Extending a lower bound as orbitals are added: 6 electrons in 5 orbitals of ZnH₄²⁻

ZnH₄²⁻, square planar at the metal. Bond lengths in Å: Zn–H2, Zn–H3, Zn–H5 1.58. We keep 6 electrons in 5 localized RHF/def2-SVP orbitals, and freeze the other 30. Filled in the mean field: 1 = σ(Zn–H2), 2 = σ(Zn–H3), 3 = σ(Zn–H5). Empty: 4 = σ*(Zn–H2), 5 = σ*(Zn–H3).

Let a_p and b_p remove an up and a down electron from orbital p, and E_pq = a_p†a_q + b_p†b_q. Then H = Σ h_pq E_pq + ½ Σ (pq|rs) (E_pq E_rs − δ_qr E_ps) is defined by these rounded integrals, with h_pq = h_qp and (pq|rs) = (qp|rs) = (rs|pq). Any others are set to zero. That can drop small repulsion integrals. With that and the rounding, this H is only a model of the active space. Energies are in millihartree.
h11 = −1293, h22 = −1293, h33 = −1421, h44 = −654, h55 = −654, h12 = 2, h13 = −83, h14 = 62, h15 = −41, h23 = −83, h24 = −41, h25 = 62, h34 = 11, h35 = 11, h45 = −111
(11|11) = 532, (11|22) = 170, (11|33) = 236, (11|44) = 440, (11|55) = 216, (22|22) = 532, (22|33) = 236, (22|44) = 216, (22|55) = 440, (33|33) = 532, (33|44) = 274, (33|55) = 274, (44|44) = 418, (44|55) = 258, (55|55) = 418
(14|14) = 94, (15|15) = 5, (24|24) = 5, (25|25) = 94, (34|34) = 24, (35|35) = 24, (45|45) = 20
(11|14) = −119, (11|15) = 15, (11|24) = 7, (11|25) = 15, (11|34) = 29, (11|35) = −5, (11|45) = −28, (22|14) = 15, (22|15) = 7, (22|24) = 15, (22|25) = −119, (22|34) = −5, (22|35) = 29, (22|45) = −28, (33|14) = 17, (33|15) = 7, (33|24) = 7, (33|25) = 17, (33|34) = −52, (33|35) = −52, (33|45) = 26, (44|14) = −85, (44|15) = 20, (44|24) = 9, (44|25) = 11, (44|34) = 17, (44|35) = −5, (44|45) = −14, (55|14) = 11, (55|15) = 9, (55|24) = 20, (55|25) = −85, (55|34) = −5, (55|35) = 17, (55|45) = −14
(13|14) = 7, (13|34) = 6, (14|15) = −12, (14|34) = −6, (14|45) = 25, (23|25) = 7, (23|35) = 6, (24|25) = −12, (25|35) = −6, (25|45) = 25, (34|35) = 14, (34|45) = −6, (35|45) = −6

We have numbered the empty orbitals roughly in order of falling occupation, from a preliminary diagonalization of the whole active space. We begin with orbitals 1 to 4, dropping every term of H that has another, and then bring back orbital 5. H, E₀, the operators and the sums over orbitals always refer to the orbitals kept so far.

E₀ is the lowest energy of this finite-basis H for 6 electrons with total spin 0. ⟨H⟩ is linear in the moments γ_pq = ⟨E_pq⟩ and Γ(pq|rs) = ⟨E_pq E_rs⟩ − δ_qr γ_ps, the spin-free one- and two-electron reduced density matrices (RDMs). As H is real, we can take the state to be real, with γ_pq = γ_qp and Γ(pq|rs) = Γ(rs|pq) = Γ(qp|sr). Minimizing ⟨H⟩ over all values of the moments that meet a chosen set of necessary conditions is a semidefinite program, and gives a lower bound (the variational 2-RDM method, or bootstrap).

Our operators are the excitations E_pq, the triplet excitations M_pq = √6 b_p†a_q, the singlet pairs S_pq = b_q a_p + b_p a_q, the triplet pairs T_pq = √6 a_q a_p, the hole pairs S† and T†, and c_p = √2 a_p and c†. The square roots only clear fractions. Averaging a state over all directions of its spin leaves γ and Γ unchanged, so we always do so, for trial states too. Then γ and Γ determine the averages of our operators' products. Normal ordering gives
⟨E_pq†E_rs⟩ = δ_pr γ_qs + Γ(qp|rs)
⟨M_pq†M_rs⟩ = 3δ_pr γ_qs − Γ(qp|rs) − 2Γ(qs|rp)
⟨S_pq†S_rs⟩ = Γ(pr|qs) + Γ(ps|qr)
For holes, add 2δ_pq w_rs + 2δ_rs w_pq − δ_ps w_rq − δ_rq w_ps to each Γ(pq|rs), where w = δ − γ.

The N-representability conditions that we impose are:
- Sum rules, two for the number of electrons and one for the total spin: Σ γ_pp = 6, Σ_r Γ(pq|rr) = 5γ_pq and Σ_r Γ(pr|rq) = −γ_pq.
- Box bounds: 0 ≤ γ_pp ≤ 2, 0 ≤ Γ(pp|qq) ≤ 4, and any other γ is within ±1 and Γ within ±2.
- ⟨A†A⟩ ≥ 0 for each single operator A above.
- The square O†O has ⟨O†O⟩ ≥ 0 for every real combination O of the operators in a chosen basis, so that their moment matrix ⟨A†B⟩ is positive semidefinite. It has a block for each type of operator, and the constant 1 counts as type E. Complete blocks give the P (S, T), Q (S†, T†) and G (E, M) conditions. With only two holes, as at the start, Q alone would already be exact.

This H is small enough to diagonalize, so we do that first. To make a trial state, we take the main kets of the exact lowest state, and optimize and round their amplitudes. This trial state, which we don't normalize, gives an upper bound. In its kets, pq creates the singlet pair a_p†b_q† + a_q†b_p†, and pp creates a_p†b_p†.
ψ = 200|11 22 33⟩ − 13|22 33 44⟩ − 3|11 22 44⟩ − 2|13 22 44⟩
Its energy is U ≈ −3856.582, and its correlation energy, counted from its first ket, is 6.6. The orbitals hold 1.99, 2.00, 2.00 and 0.01 electrons. By the gap we mean U minus the lower bound, and by a gain or loss a rise or fall of the lower bound. We also solve with complete blocks beforehand, and use that bound and E₀ to judge our progress and decide when to stop.

We start with these operators in the basis:
Complete blocks: E, M
The bound is then −3856.804.

At each step we look for single operators or small groups that would rule out the current minimizer, and shortlist them, mainly by cheap estimates that use ψ. We try each candidate by solving again, and keep the one that raises the bound most per operator. Those that we show or work through are picked afterwards: the winner, and a sample that favours large gains and violations. Choices are made before rounding, and ties or very near ties are broken arbitrarily. Gains, losses and computed bounds follow from the rounded gaps, so a very small gain or loss shows as zero. Moments, matrix entries, weights and other diagnostics are each rounded from unrounded values, so they can disagree in the last digits, or show as zero when small. Numbers are computed in floating point unless they are called proved. Proved bounds are rounded outwards, and the windows between them come from the printed numbers, as do percentages. By the minimizer we mean the optimal moments, taken near their analytic centre if they aren't unique.

We add nothing here, and accept this gap against the 0.050 that complete blocks would leave. We try removing each operator in turn, and drop 9 that add little. We keep these, with a gap of 0.228:
Block E: all but E12, E13, E22, E32 and E33
Block M: all but M12, M22, M32 and M44

The sum-of-squares certificate for the conditions that we chose, rounded to rational numbers and verified in exact arithmetic, proves E₀ ≥ −3856.811.

With the trial state, we have proved −3856.811 ≤ E₀ ≤ −3856.581, a window of 0.230, or 3.5% of ψ's correlation energy. Our earlier diagonalization gave E₀ ≈ −3856.632, so the lower bound is off by 0.179 and the upper by 0.051.

Now bring back orbital 5, σ*(Zn–H3). That can lower E₀, so the last lower bound need not hold.

As before, we first diagonalize H, solve with complete blocks, and make a trial state:
ψ = 500|11 22 33⟩ − 33|11 33 55⟩ − 33|22 33 44⟩ − 8|11 22 44⟩ − 8|11 22 55⟩ − 6|11 22 45⟩ − 5|11 23 55⟩ − 5|13 22 44⟩ + 2|33 44 55⟩ − |11 23 45⟩ − |13 22 45⟩
Its energy is U ≈ −3863.633, and its correlation energy, counted from its first ket, is 13.6. The orbitals hold 1.99, 1.99, 2.00, 0.01 and 0.01 electrons.

With the basis that we have, the bound is −7126.

The dual solution is a certificate: it writes ⟨H⟩ as the bound plus nonnegative terms, such as weighted squares. A term's slack is its value in ψ, so the slacks add up to the gap and show where the bound, or ψ, falls short. In a tight certificate, an operator's square can therefore have a large weight only if the operator nearly annihilates ψ. A certificate's split into squares isn't unique, so squares that we quote in different places can come from different splits.

No operator in the basis acts on the new orbital yet. So for as long as box bounds account for over 30% of the gap, we try whole classes of operators that do, and keep the class that gains most per operator if it closes at least a fifth of the gap. The gap is 3262.
Terms with most slack, taking at most one from each block: 213(2 − Γ(22|25)) has 426; 145(2 − Γ(25|55)) has 290; 218(1 − γ45) has 218.
The off-diagonal moments that lower the minimizer's energy most, relative to ψ, are Γ(22|25) = 2 (0.00 in ψ; coefficient −238 in ⟨H⟩, counting every term with this moment), Γ(25|55) = 2 (0.00 in ψ; coefficient −170 in ⟨H⟩) and γ45 = 1 (0.00 in ψ; coefficient −222 in ⟨H⟩).
add | gain
E15, E25, E35, E45 | 1436
E15, E25, E35, E45, E51, E52, E53, E54, E55 | 2525
E51, E52, E53, E54 | 1505
M15, M25, M35, M45 | 1821
M15, M25, M35, M45, M51, M52, M53, M54, M55 | 2902
M51, M52, M53, M54 | 1600
S15, S25, S35, S45, S55 | 563
S15†, S25†, S35†, S45†, S55† | 629
T15, T25, T35, T45 | 0
T15†, T25†, T35†, T45† | 0
We keep M15, M25, M35 and M45.

The gap is 1441.
Terms with most slack: 135(2 − Γ(11|45)) has 270; 94(2 + Γ(25|25)) has 176.
Off the diagonal, the energy is lowered most by Γ(22|25) = 2 (0.00 in ψ; coefficient −238 in ⟨H⟩), γ45 = 1 (0.00 in ψ; coefficient −222 in ⟨H⟩), Γ(25|25) = −2 (−0.13 in ψ; coefficient 94 in ⟨H⟩) and Γ(11|45) = 2 (0.00 in ψ; coefficient −56 in ⟨H⟩).
add | gain
E15, E25, E35, E45 | 796
E15, E25, E35, E45, E51, E52, E53, E54, E55 | 1419
E51, E52, E53, E54 | 685
M51, M52, M53, M54 | 703
M51, M52, M53, M54, M55 | 1081
S15, S25, S35, S45, S55 | 168
S15†, S25†, S35†, S45†, S55† | 102
T15, T25, T35, T45 | 15
T15†, T25†, T35†, T45† | 7
We keep M51, M52, M53, M54 and M55.

The gap is 360.
Off the diagonal, the energy is lowered most by Γ(22|25) = 1.25 (0.00 in ψ; coefficient −238 in ⟨H⟩), Γ(14|45) = −2 (0.00 in ψ; coefficient 50 in ⟨H⟩) and Γ(22|35) = −0.88 (0.00 in ψ; coefficient 58 in ⟨H⟩).
add | gain
E15, E25, E35, E45 | 304
E15, E25, E35, E45, E51, E52, E53, E54, E55 | 349
E51, E52, E53, E54 | 336
S15, S25, S35, S45, S55 | 1
S15†, S25†, S35†, S45†, S55† | 2
T15, T25, T35, T45 | 1
T15†, T25†, T35†, T45† | 0
We keep E51, E52, E53 and E54.

If a square averages to −v at the minimizer, forcing it up to zero should raise the bound by about kv²/2, where k is its stiffness. A new operator often gains more than that, since it allows other squares too. One extra solve gives the stiffness of every square: 1/k = gᵀ(∇²Φ)⁻¹g, where g is the gradient of that average with respect to the independent moments, and Φ = −μ Σ log det is the interior-point solver's barrier, summed over the blocks and scalar inequalities, at the central path's point with μ = gap/200.

Step 1. The gap is 23.51. We try 22 candidates, and show 11.
Terms with most slack: the square of M25 − 0.61 M11 − 0.52 M33 + 0.4 M23 + … with weight 60 has 7; the square of E11 − 0.89 E14 + 0.57 E44 − 2.01 + … with weight 205 has 2.8.
(a) The minimizer has Γ(24|52) = 0.085 (0.00 in ψ; coefficient −24 in ⟨H⟩), Γ(22|45) = 0.10 (0.00 in ψ; coefficient −56 in ⟨H⟩), Γ(44|55) = 0.08 (0.00 in ψ), γ22 = 1.91, γ44 = 0.10, γ55 = 0.09, Γ(22|22) = 1.83, Γ(45|45) = 0.03 and Γ(45|54) = 0.01. For O = M22 + M45 + 0.9 M54,
⟨O†O⟩ = [3γ22 − 3Γ(22|22)] + [3γ55 − 2Γ(44|55) − Γ(45|54)] + 0.81[3γ44 − 2Γ(44|55) − Γ(45|54)] − 3.8[Γ(22|45) + 2Γ(24|52)] − 5.4Γ(45|45) = 0.24 + 0.10 + 0.11 − 1.03 − 0.16 = −0.74, against 0.050 in ψ.
Adding M22 would give the enlarged matrix the lowest eigenvalue −0.38, whose eigenvector's square has stiffness 50, which suggests a gain of 3.6. It gains 11.35.
(b) The minimizer has Γ(23|25) = −0.21 (0.00 in ψ; coefficient 14 in ⟨H⟩). For A = M32 and B = M25,
⟨A†A⟩ = 3γ22 − 2Γ(22|33) − Γ(23|32) = 0
⟨A†B⟩ = −3Γ(23|25) = 0.63, ⟨B†B⟩ = 3γ55 − 2Γ(22|55) − Γ(25|52) = 0.25
So O = A − 0.8B has ⟨O†O⟩ = −0.85, against 0.022 in ψ.
Adding M32 would give eigenvalue −0.64 and stiffness 3.2, so we expect 0.66. It gains 8.10.
Gains from other candidates: E22 → 3.95; E25 → 6.56; E33 → 9.60; E55 → 4.86; M12 → 1.03; M44 → 11.35; S24 and S25 → 7.81; S22† and S35† → 3.75; S22† and S55† → 5.93.
We keep M22, which flips the spin in σ(Zn–H3). The new certificate has M22 in the square of M25 + 0.66 M22 + 0.33 M45 + 0.31 M55 + …, with weight 75.

Step 2. The gap is 12.16. We try 22 candidates, and show 11.
Slack in each block or other part of the certificate, leaving out any that rounds to zero: single operators 1.1, E 2.6, M 8.5.
Terms with most slack: the square of M25 + 0.55 M23 + 0.47 M22 − 0.36 M24 + … with weight 56 has 3.9; the square of E11 + 0.65 E44 − 0.43 E14 − 2 + … with weight 374 has 1.2.
(a) The minimizer has Γ(22|22) = 1.930 (1.99 in ψ), Γ(25|25) = −0.23 (−0.13 in ψ; coefficient 94 in ⟨H⟩), γ22 = 1.965, γ55 = 0.04 and Γ(55|55) = 0.02. For O = S22† + 0.1 S55†,
⟨O†O⟩ = [4 − 4γ22 + 2Γ(22|22)] + 0.01[4 − 4γ55 + 2Γ(55|55)] + 0.4Γ(25|25) = 0.000 + 0.039 − 0.092 = −0.053, against 0.0046 in ψ.
Adding S22† and S55† would give eigenvalue −0.055 and stiffness 2900, so we expect 4.4. They gain 3.39.
(b) The minimizer has Γ(23|25) = −0.15 (0.00 in ψ; coefficient 14 in ⟨H⟩), γ33 = 1.98, Γ(33|55) = 0.05 and Γ(35|53) = −0.03. For O = S22† + S35†,
⟨O†O⟩ = [4 − 4γ22 + 2Γ(22|22)] + [2 − γ33 − γ55 + Γ(33|55) + Γ(35|53)] + 4Γ(23|25) = 0.00 + 0.00 − 0.60 = −0.60, against 0.018 in ψ.
Adding S22† and S35† would give eigenvalue −0.29 and stiffness 86, so we expect 3.6. They gain 2.21.
(c) The minimizer has γ44 = 0.0382 (0.010 in ψ), γ23 = 0.0187 (0.002 in ψ; coefficient −166 in ⟨H⟩), Γ(33|33) = 1.967 (1.998 in ψ), γ33 = 1.9793, Γ(23|32) = −1.943, Γ(23|33) = 0.000, Γ(23|44) = 0.009, Γ(33|44) = 0.036 and Γ(44|44) = 0.015. For O = E33 + 0.8 E23 + 0.6 E44 − 2,
⟨O†O⟩ = [γ33 + Γ(33|33)] + 0.64[γ33 + Γ(23|32)] + 0.36[γ44 + Γ(44|44)] + 4 + 1.6Γ(23|33) + 1.2Γ(33|44) − 4γ33 + 0.96Γ(23|44) − 3.2γ23 − 2.4γ44 = 7.989 (diagonal) − 8.017 (cross terms) = −0.028, against 0.011 in ψ.
Adding E33 would give eigenvalue −0.0090 and stiffness 10000, so we expect 0.41. It gains 5.28.
Gains from other candidates: E12 → 0.08; E25 → 0.28; E45 → 1.15; E55 → 0.53; M32 → 4.16; S22, S35 and S55 → 1.58; S22†, S35† and S55† → 5.05; S23† and S25† → 1.48.
We keep E33, which counts the electrons in σ(Zn–H5).

Step 3. The gap is 6.88. We try 22 candidates, and show 8.
Slack by part: single operators 0.1, E 1.7, M 5.1.
Terms with most slack: the square of M23 + 0.88 M25 + 0.52 M55 + 0.52 M33 + … with weight 30 has 2.1; the square of E11 − 0.73 E33 − 0.57 E14 + 0.55 E44 + … with weight 111 has 0.9.
Off the diagonal, the energy is lowered most by Γ(25|25) = −0.17 (−0.13 in ψ; coefficient 94 in ⟨H⟩), Γ(14|14) = −0.166 (−0.131 in ψ; coefficient 94 in ⟨H⟩) and Γ(33|35) = 0.021 (0.000 in ψ; coefficient −104 in ⟨H⟩).
add | lowest eigenvector of the enlarged matrix | eigenvalue −v | eigenvector's square in ψ | k | kv²/2 | gain
E25, E32 | 0.7 E25 + 0.7 E32 − 0.09 E33 + 0.09 E11 + … | −0.13 | 0.002 | 28 | 0.24 | 2.56
E32 | 0.7 E24 + 0.6 E32 − 0.1 E31 + 0.09 E23 + … | −0.018 | 0.0066 | 1.0 | <0.01 | 0.13
E35 | 0.7 E35 + 0.4 E34 − 0.4 E11 + 0.2 E33 + … | −0.013 | 0.0047 | 5000 | 0.42 | 1.95
M32 | 0.7 M32 − 0.7 M25 − 0.1 M24 + 0.06 M52 + … | −0.40 | 0.004 | 28 | 2.2 | 2.39
S22, S35, S55 | 0.8 S35 + 0.6 S55 + 0.1 S22 | −0.024 | 0.021 | 3200 | 0.92 | 0.98
S11†, S44† | S11† + 0.08 S44† | −0.011 | 0.0013 | 4300 | 0.26 | 0.52
S22†, S35† | 0.7 S35† + 0.7 S22† | −0.25 | 0.009 | 100 | 3.1 | 2.03
T23†, T25† | 0.7 T23† + 0.7 T25† | −0.023 | <0.0001 | 1400 | 0.37 | 0.63
We keep M32, which moves an electron from σ(Zn–H3) to σ(Zn–H5) and flips its spin. Since M32 puts an electron into the nearly full σ(Zn–H5), it nearly annihilates ψ, and its square averages to only 0.0054 there. The new certificate has M32 in the square of M32 + 0.47 M22 + 0.27 M33 − 0.07 M34 + …, with weight 47, and its cross terms with M32 supply 12 of the coefficient 14 of Γ(24|33) in ⟨H⟩.

Step 4. The gap is 4.49. We try 23 candidates, and show 8.
Slack by part: single operators 0.01, E 1.39, M 3.09.
Terms with most slack: the square of M35 + 0.59 M34 + 0.38 M25 + 0.31 M55 + … with weight 53 has 0.8; the square of E33 − 0.91 E11 + 0.76 E14 − 0.66 E34 + … with weight 72 has 0.8.
Off the diagonal, the energy is lowered most by Γ(14|14) = −0.154 (−0.131 in ψ; coefficient 94 in ⟨H⟩), Γ(33|34) = 0.015 (0.000 in ψ; coefficient −104 in ⟨H⟩), Γ(33|35) = 0.015 (0.000 in ψ; coefficient −104 in ⟨H⟩) and Γ(35|35) = −0.10 (−0.03 in ψ; coefficient 24 in ⟨H⟩).
add | eigenvector | −v | in ψ | k | kv²/2 | gain
E22 | 0.7 E33 − 0.4 E14 − 0.4 E22 + 0.3 E54 + … | −0.0024 | 0.0054 | 21000 | 0.06 | 0.16
E35 | 0.7 E35 + 0.7 E34 − 0.1 E31 − 0.08 E33 + … | −0.010 | 0.0044 | 4900 | 0.25 | 0.33
E45 | 0.5 E33 + 0.5 E45 − 0.5 E11 + 0.4 E54 + … | −0.0037 | 0.0051 | 26000 | 0.18 | 0.39
M12 | 0.7 M25 + 0.6 M12 − 0.3 M24 − 0.1 M31 + … | −0.074 | 0.013 | 2.5 | 0.01 | 0.13
S15†, S22† | 0.7 S15† − 0.7 S22† | −0.039 | 0.013 | 16 | 0.01 | 0.01
S15†, S22†, S55† | 0.8 S22† − 0.6 S15† + 0.06 S55† | −0.051 | 0.0039 | 16 | 0.02 | 0.37
S22†, S55† | S22† + 0.07 S55† | −0.0071 | 0.00015 | 2900 | 0.07 | 0.35
S33†, S55† | S33† + 0.05 S55† | −0.0092 | 0.0062 | 9800 | 0.41 | 0.32
We keep E45, which moves an electron from σ*(Zn–H3) to σ*(Zn–H2). Since E45 takes an electron from the nearly empty σ*(Zn–H3), it nearly annihilates ψ, and its square averages to only 0.010 there. The new certificate has E45 in the square of E33 − 0.94 E11 + 0.61 E45 + 0.59 E14 + …, with weight 59.

Step 5. The gap is 4.10. We try 23 candidates, and show 7.
(a) The minimizer has Γ(24|52) = 0.0014 (−0.0009 in ψ; coefficient −24 in ⟨H⟩) and Γ(25|25) = −0.145 (−0.131 in ψ; coefficient 94 in ⟨H⟩). For A = E25, B = E24 and C = E52,
⟨A†A⟩ = γ55 + Γ(25|52) = 0.0108
⟨A†B⟩ = γ45 + Γ(24|52) = 0.0031, ⟨B†B⟩ = γ44 + Γ(24|42) = 0.005
⟨A†C⟩ = Γ(25|25) = −0.145, ⟨B†C⟩ = Γ(24|25) = 0.015, ⟨C†C⟩ = γ22 + Γ(25|52) = 1.99
So O = A − 0.6B + 0.08C has ⟨O†O⟩ = −0.0030, against 0.00057 in ψ.
Adding E25 would give eigenvalue −0.0054 and stiffness 4100, so we expect 0.06. It gains 0.25.
(b) The minimizer has Γ(34|53) = −0.007 (0.000 in ψ; coefficient 28 in ⟨H⟩) and Γ(35|35) = −0.10 (−0.03 in ψ; coefficient 24 in ⟨H⟩). For A = E35, B = E34, C = E53 and D = E43,
⟨A†A⟩ = γ55 + Γ(35|53) = 0.005
⟨A†B⟩ = γ45 + Γ(34|53) = −0.0055, ⟨B†B⟩ = γ44 + Γ(34|43) = 0.005
⟨A†C⟩ = Γ(35|35) = −0.096, ⟨B†C⟩ = Γ(34|35) = −0.039, ⟨C†C⟩ = γ33 + Γ(35|53) = 1.98
⟨A†D⟩ = Γ(34|35) = −0.039, ⟨B†D⟩ = Γ(34|34) = −0.09, ⟨C†D⟩ = Γ(34|53) = −0.01, ⟨D†D⟩ = γ33 + Γ(34|43) = 1.98
So O = A + 0.9B + 0.1C + 0.06D has ⟨O†O⟩ = −0.015, against 0.013 in ψ.
Adding E35 would give eigenvalue −0.010 and stiffness 8400, so we expect 0.42. It gains 0.58.
Gains from other candidates: E12 → 0.05; M12 → 0.12; S22, S44 and S55 → 0.08; S11† and S44† → 0.49; S33† and S55† → 0.56.
We keep E35, which moves an electron from σ*(Zn–H3) to σ(Zn–H5).

Step 6. The gap is 3.52. We try 22 candidates, and show 9.
add | eigenvector | −v | in ψ | k | kv²/2 | gain
E13 | 0.5 E33 + 0.4 E13 − 0.4 E11 + 0.4 E45 + … | −0.0019 | 0.0043 | 1100 | <0.01 | 0.16
E55 | 0.4 E33 + 0.4 E45 − 0.4 E44 + 0.2 E55 + … | −0.0011 | 0.0035 | 35000 | 0.02 | 0.11
M12 | 0.6 M12 − 0.6 M24 + 0.4 M25 − 0.2 M31 + … | −0.049 | 0.018 | 0.79 | <0.01 | 0.10
S22, S33, S55 | S55 + 0.07 S22 + 0.04 S33 | −0.0053 | 0.0044 | 5500 | 0.08 | 0.13
S11†, S22†, S44†, S55† | 0.7 S22† + 0.7 S11† + 0.09 S44† + 0.08 S55† | −0.043 | 0.012 | 0.0023 | <0.01 | 0.91
S14†, S22† | 0.8 S14† + 0.6 S22† | −0.022 | 0.0064 | 6.4 | <0.01 | 0.01
S22†, S55† | S22† + 0.07 S55† | −0.0054 | 0.00019 | 2800 | 0.04 | 0.22
S33†, S55† | S33† + 0.05 S55† | −0.0052 | 0.0056 | 11000 | 0.15 | 0.25
T34†, T35† | 0.7 T35† + 0.7 T34† | −0.0051 | 0.00050 | 8500 | 0.11 | 0.14
We keep S11†, S22†, S44† and S55†. To see why S11† and S44† go together, note that S11†|22 33 44⟩ = S44†|11 22 33⟩. These kets have amplitudes −33 and 500 in ψ, so they cancel in S11† + 0.066 S44†. Its square averages to 0.00001 in ψ, against 0.017 for S11† alone. The new certificate has S44† in the square of S11† + 0.07 S44† + 0.06 S22† + …, with weight 149, and its cross terms with S44† supply 43 of the coefficient 94 of Γ(14|14) in ⟨H⟩.

Step 7. The gap is 2.606. We try 27 candidates, and show 6.
Terms with most slack: the square of E33 + 0.37 E54 + 0.34 E45 − 2.2 + … with weight 193 has 0.7; the square of M11 − 0.99 M25 + 0.85 M22 − 0.51 M55 + … with weight 32 has 0.34; the square of T35† with weight 57 has 0.17.
Off the diagonal, the energy is lowered most by Γ(33|34) = 0.015 (0.000 in ψ; coefficient −104 in ⟨H⟩), Γ(33|35) = 0.011 (0.000 in ψ; coefficient −104 in ⟨H⟩) and Γ(35|35) = −0.07 (−0.03 in ψ; coefficient 24 in ⟨H⟩).
add | eigenvector | −v | in ψ | k | kv²/2 | gain
E25 | 0.7 E25 + 0.6 E34 − 0.3 E24 + 0.1 E44 + … | −0.0029 | 0.0012 | 3900 | 0.016 | 0.061
M12 | 0.6 M12 − 0.5 M24 + 0.4 M25 − 0.2 M31 + … | −0.059 | 0.012 | 1.7 | 0.003 | 0.057
S33† | 0.8 S33† + 0.5 S22† + 0.3 S11† + 0.06 S55† + … | −0.012 | 0.0038 | 2400 | 0.17 | 0.371
S35† | 0.7 S35† + 0.5 S22† + 0.5 S11† + 0.04 S55† + … | −0.0014 | 0.00084 | 13000 | 0.013 | 0.030
T14†, T34† | 0.7 T34† + 0.7 T14† | −0.0014 | 0.0015 | 34000 | 0.033 | 0.058
T25†, T35† | 0.7 T25† + 0.7 T35† | −0.0028 | 0.0014 | 10000 | 0.039 | 0.047
We keep S33†, which puts a singlet pair into σ(Zn–H5). Note that S33†|11 22 55⟩ = S55†|11 22 33⟩. These kets have amplitudes −8 and 500 in ψ, so they cancel in S33† + 0.016 S55†. Its square averages to 0.0022 in ψ, against 0.0032 for S33† alone. The new certificate has S33† in the square of S33† + 0.12 S22† + 0.03 S55† + …, with weight 90, and its cross terms with S33† supply 12 of the coefficient 24 of Γ(35|35) in ⟨H⟩.

Step 8. The gap is 2.235. We try 26 candidates, and show 7.
Slack by part: E 1.05, M 0.99, S† 0.20.
add | eigenvector | −v | in ψ | k | kv²/2 | gain
E12 | 0.7 E24 + 0.7 E12 − 0.2 E35 + 0.09 E34 + … | −0.036 | 0.0044 | 6.6 | 0.004 | 0.015
E25 | 0.7 E25 + 0.4 E34 − 0.3 E24 + 0.3 E14 + … | −0.0031 | 0.0013 | 1700 | 0.008 | 0.076
M12 | 0.7 M24 − 0.7 M12 + 0.2 M35 − 0.1 M25 + … | −0.11 | 0.012 | 0.81 | 0.005 | 0.118
S14, S25 | 0.7 S14 + 0.7 S25 | −0.0035 | 0.0010 | 1200 | 0.007 | 0.002
S14† | 0.7 S14† + 0.7 S22† + 0.05 S55† + … | −0.078 | 0.0001 | 1.5 | 0.005 | 0.035
S45† | 0.8 S33† − 0.4 S22† − 0.3 S11† + 0.06 S45† + … | −0.0066 | 0.0029 | 30000 | 0.65 | 0.959
T34†, T35† | 0.7 T35† + 0.7 T34† | −0.0062 | 0.00050 | 22000 | 0.42 | 0.444
We keep S45†, which puts a singlet pair into σ*(Zn–H2) and σ*(Zn–H3). Note that S33†|11 22 45⟩ = 2 S45†|11 22 33⟩. These kets have amplitudes −6 and 500 in ψ, so they cancel in S33† + 0.024 S45†. Its square averages to 0.0020 in ψ, against 0.0032 for S33† alone. The new certificate has S45† in the square of S33† − 0.43 S11† − 0.35 S22† + 0.04 S45† + …, with weight 188, and its cross terms with S45† supply 27 of the coefficient 28 of Γ(34|35) in ⟨H⟩.

With 24 operators added, the gap is 1.276. We stop here, and accept this gap against the 0.595 that complete blocks would leave. We try removing each operator in turn, and drop E31, E42, E43, E51, E52 and E53, which add little. The gap is then 1.334.

The sum-of-squares certificate for the conditions that we chose, rounded to rational numbers and verified in exact arithmetic, proves E₀ ≥ −3864.967. These are some of its main squares:
weight | operator | slack
308 | E44 + 0.96 E11 + 0.52 E33 − 2.97 + … | 0.19
178 | S11† + 0.07 S44† + … | 0.10
172 | S22† + 0.07 S55† + … | 0.10
92 | M14 − 0.23 M15 − 0.15 M55 − 0.07 M41 + … | 0.07
88 | M25 + 0.57 M55 − 0.27 M24 − 0.15 M54 + … | 0.12
The sum E11 + E44 counts the electrons in σ(Zn–H2) and σ*(Zn–H2) together, and that number fluctuates much less than its parts: its variance is 0.0015 in ψ, against 0.019 for E44 alone.

With the trial state, we have proved −3864.967 ≤ E₀ ≤ −3863.633, a window of 1.334, or 10% of ψ's correlation energy. Our earlier diagonalization gave E₀ ≈ −3863.733, so the lower bound is off by 1.234 and the upper by 0.100.

Here is a summary, with the gaps that complete blocks would leave, alone and with the T1 and T2 conditions (⟨O†O + OO†⟩ ≥ 0 for every cubic O):
orbitals | operators kept | gap | with P, Q and G | with T1 and T2 too
4 | 24 | 0.228 | 0.050 | 0.050
5 | 42 | 1.334 | 0.595 | 0.100